Ground-state bootstrap of a Kerr oscillator with one- and two-photon driving

A bosonic mode a has, with no cut-off on the number of quanta,
  H = a†²a² − 0.25(a† + a) − 2(a†² + a²) − 0.25(a†³a + a†a³).
Bound its lowest eigenvalue E₀ on both sides.

Bounds, including derived ones, are rounded outwards (lower ones down, upper ones up). Widths and growth factors come from the printed numbers, and keep two significant digits.

Means are taken in a ground state, averaged over complex conjugation, so they are real. The equation of motion is
  [a, H] = −0.75a†²a + 2a†a² − 0.25a³ − 4a† − 0.25
For y(m, n) = ⟨a†ᵐaⁿ⟩, stationarity is the recursion
  −0.25(m − 3n) y(m + 2, n) + 2(m − n) y(m + 1, n + 1) − 0.25(3m − n) y(m, n + 2) + 0.25n(3n + 13) y(m + 1, n − 1) + (m − n)(m + n − 1) y(m, n) − 0.25m(3m + 13) y(m − 1, n + 1) + 0.25n y(m, n − 1) − 0.25m y(m − 1, n) + 0.25n(n − 1)(n + 6) y(m, n − 2) − 0.25m(m − 1)(m + 6) y(m − 2, n) = 0
Some of its first cases, as ⟨[O, H]⟩ = 0, are
  O = a: −0.25⟨a³⟩ + 1.25⟨a†a²⟩ − 4⟨a⟩ − 0.25 = 0
  O = a²: −0.5⟨a⁴⟩ + 4⟨a†a³⟩ − 1.5⟨a†²a²⟩ + 2⟨a²⟩ − 9.5⟨a†a⟩ − 0.5⟨a⟩ − 4 = 0
  O = a†a²: 0.25⟨a†a⁴⟩ + 0.75⟨a†²a³⟩ + 4⟨a³⟩ − 7.5⟨a†a²⟩ + 0.25⟨a²⟩ − 0.5⟨a†a⟩ − 4⟨a⟩ = 0
  O = a³: −0.75⟨a⁵⟩ + 6⟨a†a⁴⟩ − 2.25⟨a†²a³⟩ + 6⟨a³⟩ − 16.5⟨a†a²⟩ − 0.75⟨a²⟩ − 13.5⟨a⟩ = 0
No operator lowers the ground energy, so ⟨O†[H, O]⟩ ≥ 0:
  O = a: ⟨a†a³⟩ − 2⟨a†²a²⟩ + 4⟨a²⟩ + 0.25⟨a⟩ ≥ 0
  O = a†: −⟨a†a³⟩ + 2⟨a†²a²⟩ − 5.5⟨a²⟩ + 4⟨a†a⟩ − 0.25⟨a⟩ ≥ 0
  O = a†a: ⟨a†a³⟩ + 8⟨a²⟩ + 0.25⟨a⟩ ≥ 0
  O = a²: 2⟨a†²a⁴⟩ − 4⟨a†³a³⟩ + 9.5⟨a†a³⟩ − 2⟨a†²a²⟩ + 0.5⟨a†a²⟩ + 4⟨a²⟩ ≥ 0
  O = a†²: −2⟨a†²a⁴⟩ + 4⟨a†³a³⟩ − 19.5⟨a†a³⟩ + 26⟨a†²a²⟩ − 0.5⟨a†a²⟩ − 32⟨a²⟩ + 32⟨a†a⟩ − ⟨a⟩ + 4 ≥ 0

By themselves, squares O†O with O above degree 2 add nothing, since their leading terms can't cancel. They count in the rows that impose both ⟨O†O⟩ ≥ 0 and ⟨O†[H, O]⟩ ≥ 0. The table has the least and greatest ⟨H⟩ that the constraints allow, for all O up to a degree, from exactly checked semidefinite duals. The width between them is relative to 0.103, the best upper bound's gain over the best coherent state, whose energy is about −9.008.

constraints | free moments | lower | upper | width | seconds
squares only | 8 | −9.1261 | none | — | 0.01
both, degree 2 | 9 | −9.1261 | −3.8698 | 51 | 0.03
both, degree 3 | 12 | −9.11134 | −7.1228 | 19 | 0.05
both, degree 4 | 15 | −9.110790461 | −8.3931 | 7.0 | 0.09
both, degree 5 | 18 | −9.110790453 | −9.11047 | 0.0031 | 0.2
both, degree 6 | 21 | −9.110790453 | −9.110790452 | 9.7×10⁻⁹ | 0.4

A trial state with 70 oscillator states gives E₀ ≤ −9.110790452. With constraints left out at degree 5, and a looser tolerance that alone can cost up to 2×10⁻⁹, each bound's distance from the opposite end of the best interval, [−9.110790453, −9.110790452], grows by the factor in brackets:

restriction | lower | upper
O above degree 2 only annihilates | −9.1245 (×1.4×10⁷) | −6.5763 (×7900)
O above degree 2 has at most one creation operator | −9.1107927 (×2200) | −7.1298 (×6200)
⟨O†[H, O]⟩ ≥ 0 only to degree 4, stationarity kept | −9.110790453 (×1.0) | −9.0893 (×67)
⟨O†O⟩ only to degree 4 | −9.110790454 (×2.0) | −9.1075 (×10)

With ⟨H⟩ at most the trial state's energy, the constraints bound other means, beside uncertified values.

mean of | certified at degree 5 | an optimum with squares only
a†a | [4.08105, 4.08106] | 4.10
a†²a² | [17.35599, 17.35600] | 17.33
a† + a | [4.03613, 4.03614] | 3.97
a†² + a² | [8.29367, 8.29368] | 8.30

The best coherent state, rounded to a = 2, gives E₀ ≤ −9.000. The ratio ⟨a†²a²⟩/⟨a†a⟩² is in [1.0420, 1.0421], so the quanta are bunched. The variance of i(a† − a) is in [0.8684, 0.8685], below the vacuum's 1.